Half molecule, half atom: a lower bound for masses 1, 1/2 and 0.1 and charges −1, −1 and 1

In the 3D continuum (ħ = 1), three particles with masses 1, 1/2 and 0.1 and charges −1, −1 and 1 have
H = p₁²/2 + p₂² + 5p₃² + 1/r₁₂ − 1/r₁₃ − 1/r₂₃.
E is the bottom of the spectrum at zero total momentum.

Final and intermediate bounds are rounded outwards (lower ones down, upper ones up), with their coefficients and those of P rounded in the safe direction. Gaps come from the printed bounds.

1. The split. H is the sum of a molecule with 1 and 2 fixed and an atom with 3 fixed, so E is at least the sum of their lowest energies:
H′ = 5p₃² + 0.9(1.05/r₁₂ − 1/r₁₃ − 1/r₂₃),
H″ = p₁²/2 + p₂² + 0.055/r₁₂ − 1/(10r₁₃) − 1/(10r₂₃).
By scaling, H′ is at least 0.1·0.9² times the least value of ε + 1.05/R, where ε is the lowest level of h = −∇²/2 − 1/r₁ − 1/r₂ with centres R apart.

2. The molecule at a few distances. Put ξ = (r₁ + r₂)/R, η = (r₂ − r₁)/R, x = η² and ψ = (ξ + c)^σ·e^(−pξ)P(x), with σ = 2R/(2p) − 1. Then hψ/ψ + 2p²/R² = (GP/P − f)/(2r₁r₂), where y = 1/(ξ + c),
f = σ[2pc + σ + 1 − 2(p(c² − 1) + cσ)y + (σ − 1)(c² − 1)y²] and GP = (1 − x)(p²P − 2P′ − 4xP″) + 4xP′.
By Barta's inequality, P > 0 and GP ≥ P·max f prove that h is at least −2p²/R². P comes from the power series, and a polynomial is nonnegative on [0, 1] if its coefficients' running sums are.
R = 1.4, p = 1.14: σ = 2.8/2.28 − 1 ≈ 0.22807, and c = 0.9 gives f ≤ 0.749 + 0.006y + 0.034y² ≤ 0.762 for 0 < y ≤ 1/1.9. P = 1 + 0.26x has GP − 0.762P = 0.0176 + 0.400176x − 0.337896x² ≥ 0. So R²ε ≥ −2.5992.
R = 3.5, p = 2.3: σ = 7/4.6 − 1 ≈ 0.52174, and c = 0.9 gives f ≤ 2.954 − 0.033y + 0.048y² ≤ 2.954 for 0 < y ≤ 1/1.9. P = 1 + 1.16x + 0.36x² has GP − 2.954P = 0.016 + 0.05976x + 1.90456x² − 1.9044x³ ≥ 0. So R²ε ≥ −10.58.
R = 8.9, p = 4.94: σ = 17.8/9.88 − 1 ≈ 0.80162, and c = 0.92 gives f ≤ 8.731 + 0.035y + 0.025y² ≤ 8.757 for 0 < y ≤ 1/1.92. P = 1 + 7.823x + 12.07x² + 7.981x³ + 2.956x⁴ + 0.714x⁵ has GP − 8.757P = 0.0006 + 0.0977518x − 0.0849008x² − 0.0099374x³ + 0.058218x⁴ + 17.5746308x⁵ − 17.4241704x⁶ ≥ 0. So R²ε ≥ −48.8072.

3. Between them. R²ε is concave, since in units of R the operator R²h is linear in R. So it lies above its chords, and for U = ε + 1.05/R:
R ≤ 0.75: the united atom gives R²ε ≥ −2R², and U ≥ −0.6.
0.75 to 1.4: R²ε ≥ 0.576 − 2.268R, so U ≥ 0.576/R² − 1.218/R ≥ −0.644, with the minimum at R ≈ 0.946.
1.4 to 3.5: R²ε ≥ 2.722 − 3.801R, so U ≥ 2.722/R² − 2.751/R ≥ −0.696, with the minimum at R ≈ 1.98.
3.5 to 8.9: R²ε ≥ 14.2 − 7.080R, so U ≥ 14.2/R² − 6.03/R ≥ −0.641, with the minimum at R ≈ 4.71.
R ≥ 8.9: ε rises with R (Lieb and Simon), so U ≥ −48.8072/8.9² ≥ −0.617.
So H′ ≥ −0.1·0.9²·0.696 ≥ −0.05638.

4. The atom. Without 0.055/r₁₂ the ground state is exp(−r₁₃/10 − r₂₃/20), at −0.005 − 0.0025 = −0.0075, and the next level is 3/1600 higher. The bare ground state has ⟨r₁₂⟩ = 3/0.2 + 3/0.1 − (3·0.1² + 7·0.1·0.05 + 3·0.05²)/(2·0.15³) = 925/27, so by Cauchy–Schwarz 0.055/r₁₂ is at least 0.055/(925/27) times its projector. That lifts this one state and leaves the next level where it is.
H″ ≥ −0.0075 + min(0.055/(925/27), 3/1600) ≥ −0.00590. Together, E ≥ −0.05638 − 0.00590 = −0.06228.

5. Bazley's bound on the whole of H. With p₃² dropped, the bare state exp(−r₁₃ − r₂₃/2) has ⟨r₁₂⟩ = 185/54, and the same projection gives E ≥ −3/4 + min(1/(185/54), 3/16) = −0.5625.

6. A trial state. Any state's mean energy bounds E from above. Put r₁₂ = x + y, r₁₃ = x + z, r₂₃ = y + z, with volume r₁₂r₁₃r₂₃ dx dy dz. For the weight exp(−αx − βy − γz), let Π = αβγ. In units of 1/Π³, the overlap (the integral of 1) is 2(α + β + γ)(αβ + αγ + βγ) − 4Π, and the integral of 1/r₁₂ is 2α²β² + (α + β + γ)Π. By parts, ψ = e^(−F) has ⟨p²⟩ = ⟨∇²F⟩/2. Take ψ = exp(−r₁₂/2 − 11r₁₃/2).
ψ² has (α, β, γ) = (12, 1, 11), Π = 132 and overlap 2·24·155 − 4·132 = 6912. 1/r₁₂ gives 2·12² + 3168 = 3456, 1/r₁₃ gives 2·132² + 3168 = 38016 and 1/r₂₃ gives 2·11² + 3168 = 3410.
Then p₁² gives (1/2)·3456 + (11/2)·38016 = 210816, p₂² gives (1/2)·3456 = 1728 and p₃² gives (11/2)·38016 = 209088. The kinetic energy is (1/2)·210816 + 1728 + 5·209088 = 1152576 and the net attraction is −3456 + 38016 + 3410 = 37970.
Multiplying the exponents by λ gives ⟨H⟩ ≤ 166.75λ² − 5.4933λ. At λ ≈ 0.01647, E ≤ −5.4933²/(4·166.75) ≤ −0.04524. That fails to prove binding: an atom with the other particle far away does better, E ≤ −1/22 ≤ −0.04545.

Result: −0.06228 ≤ E ≤ −0.04545. Relative to the separate atom's binding, 0.04545, the gaps are 37.0% (molecule plus atom) and 1138% (Bazley).

Second case. Three particles with masses 1, 1/2 and 0.1 and charges −1, −1 and 5/4 have
H = p₁²/2 + p₂² + 5p₃² + 1/r₁₂ − 5/(4r₁₃) − 5/(4r₂₃).

1. The split.
H′ = 5p₃² + 1.1(0.9/r₁₂ − 1/r₁₃ − 1/r₂₃),
H″ = p₁²/2 + p₂² + 1/(100r₁₂) − 0.15/r₁₃ − 0.15/r₂₃.
By scaling, H′ is at least 0.1·1.1² times the least value of ε + 0.9/R, where ε is the lowest level of h = −∇²/2 − 1/r₁ − 1/r₂ with centres R apart.

2. The molecule at a few distances.
R = 0.96, p = 0.827: σ = 1.92/1.654 − 1 ≈ 0.16082, and c = 0.926 gives f ≤ 0.4331 − 0.0099y + 0.0193y² ≤ 0.4332 for 0 < y ≤ 1/1.926. P = 1 + 0.125x has GP − 0.4332P = 0.000729 + 0.097412125x − 0.085491125x² ≥ 0. So R²ε ≥ −1.367858.
R = 1.6, p = 1.25: σ = 3.2/2.5 − 1 = 0.28, and c = 0.9 gives f ≤ 0.989 − 0.008y + 0.039y² ≤ 0.996 for 0 < y ≤ 1/1.9. P = 1 + 0.283x + 0.024x² has GP − 0.996P = 0.0005 + 0.0078195x + 0.0514085x² − 0.0375x³ ≥ 0. So R²ε ≥ −3.125.
R = 2.6, p = 1.83: σ = 5.2/3.66 − 1 ≈ 0.42077, and c = 0.9 gives f ≤ 1.984 − 0.026y + 0.047y² ≤ 1.984 for 0 < y ≤ 1/1.9. P = 1 + 0.68x + 0.13x² has GP − 1.984P = 0.0049 + 0.099232x + 0.500185x² − 0.435357x³ ≥ 0. So R²ε ≥ −6.6978.
R = 3.9, p = 2.48: σ = 7.8/4.96 − 1 ≈ 0.57258, and c = 0.896 gives f ≤ 3.446 − 0.027y + 0.049y² ≤ 3.446 for 0 < y ≤ 1/1.896. P = 1 + 1.352x + 0.468x² + 0.077x³ has GP − 3.446P = 0.0004 + 0.0019488x + 0.0003184x² + 0.5638516x³ − 0.4735808x⁴ ≥ 0. So R²ε ≥ −12.3008.
R = 6.5, p = 3.75: σ = 13/7.5 − 1 ≈ 0.73333, and c = 0.9 gives f ≤ 6.222 + 0.077y + 0.038y² ≤ 6.274 for 0 < y ≤ 1/1.9. P = 1 + 3.89x + 3.29x² + 1.22x³ + 0.26x⁴ has GP − 6.274P = 0.0085 + 0.094765x + 0.12104x² − 0.083655x³ + 3.58876x⁴ − 3.65625x⁵ ≥ 0. So R²ε ≥ −28.125.

3. Between them. R²ε is concave, since in units of R the operator R²h is linear in R. So it lies above its chords, and for U = ε + 0.9/R:
R ≤ 0.68: the united atom gives R²ε ≥ −2R², and U ≥ −0.677.
0.68 to 0.96: R²ε ≥ 0.151 − 1.583R, so U ≥ 0.151/R² − 0.683/R ≥ −0.678, with the minimum at R = 0.68.
0.96 to 1.6: R²ε ≥ 1.268 − 2.746R, so U ≥ 1.268/R² − 1.846/R ≥ −0.672, with the minimum at R ≈ 1.37.
1.6 to 2.6: R²ε ≥ 2.591 − 3.573R, so U ≥ 2.591/R² − 2.673/R ≥ −0.690, with the minimum at R ≈ 1.94.
2.6 to 3.9: R²ε ≥ 4.508 − 4.31R, so U ≥ 4.508/R² − 3.41/R ≥ −0.645, with the minimum at R ≈ 2.64.
3.9 to 6.5: R²ε ≥ 11.438 − 6.087R, so U ≥ 11.438/R² − 5.187/R ≥ −0.589, with the minimum at R ≈ 4.41.
R ≥ 6.5: ε rises with R (Lieb and Simon), so U ≥ −28.125/6.5² ≥ −0.666.
So H′ ≥ −0.1·1.1²·0.690 ≥ −0.0835.

4. The atom. Without 1/(100r₁₂) the ground state is exp(−0.15r₁₃ − 0.075r₂₃), at −9/800 − 9/1600 = −0.016875, and the next level is 27/6400 higher. The bare ground state has ⟨r₁₂⟩ = 3/0.3 + 3/0.15 − (3·0.15² + 7·0.15·0.075 + 3·0.075²)/(2·0.225³) = 1850/81, so by Cauchy–Schwarz 1/(100r₁₂) is at least 0.01/(1850/81) times its projector.
H″ ≥ −0.016875 + min(0.01/(1850/81), 27/6400) ≥ −0.0165. Together, E ≥ −0.0835 − 0.0165 = −0.1.

5. Bazley's bound on the whole of H. With p₃² dropped, the bare state exp(−5r₁₃/4 − 5r₂₃/8) has ⟨r₁₂⟩ = 74/27, and the same projection gives E ≥ −75/64 + min(1/(74/27), 75/256) = −225/256 ≥ −0.8790.

6. A trial state. Take ψ = exp(−r₁₂/2 − 5r₁₃/2 − 3r₂₃/2).
ψ² has (α, β, γ) = (6, 4, 8), Π = 192 and overlap 2·18·104 − 4·192 = 2976. 1/r₁₂ gives 2·24² + 3456 = 4608, 1/r₁₃ gives 2·48² + 3456 = 8064 and 1/r₂₃ gives 2·32² + 3456 = 5504.
Then p₁² gives (1/2)·4608 + (5/2)·8064 = 22464, p₂² gives (1/2)·4608 + (3/2)·5504 = 10560 and p₃² gives (5/2)·8064 + (3/2)·5504 = 28416. The kinetic energy is (1/2)·22464 + 10560 + 5·28416 = 163872 and the net attraction is −4608 + (5/4)·8064 + (5/4)·5504 = 12352.
Multiplying the exponents by λ gives ⟨H⟩ ≤ 55.07λ² − 4.150λ. At λ ≈ 0.03768, E ≤ −4.150²/(4·55.07) ≤ −0.0781.

Result: −0.1 ≤ E ≤ −0.0781. Relative to the trial state's total binding, 0.0781, the gaps are 28.0% (molecule plus atom) and 1025% (Bazley). A large basis gives −0.0863 (uncertified), 0.0137 above the lower bound and 0.0082 below the upper.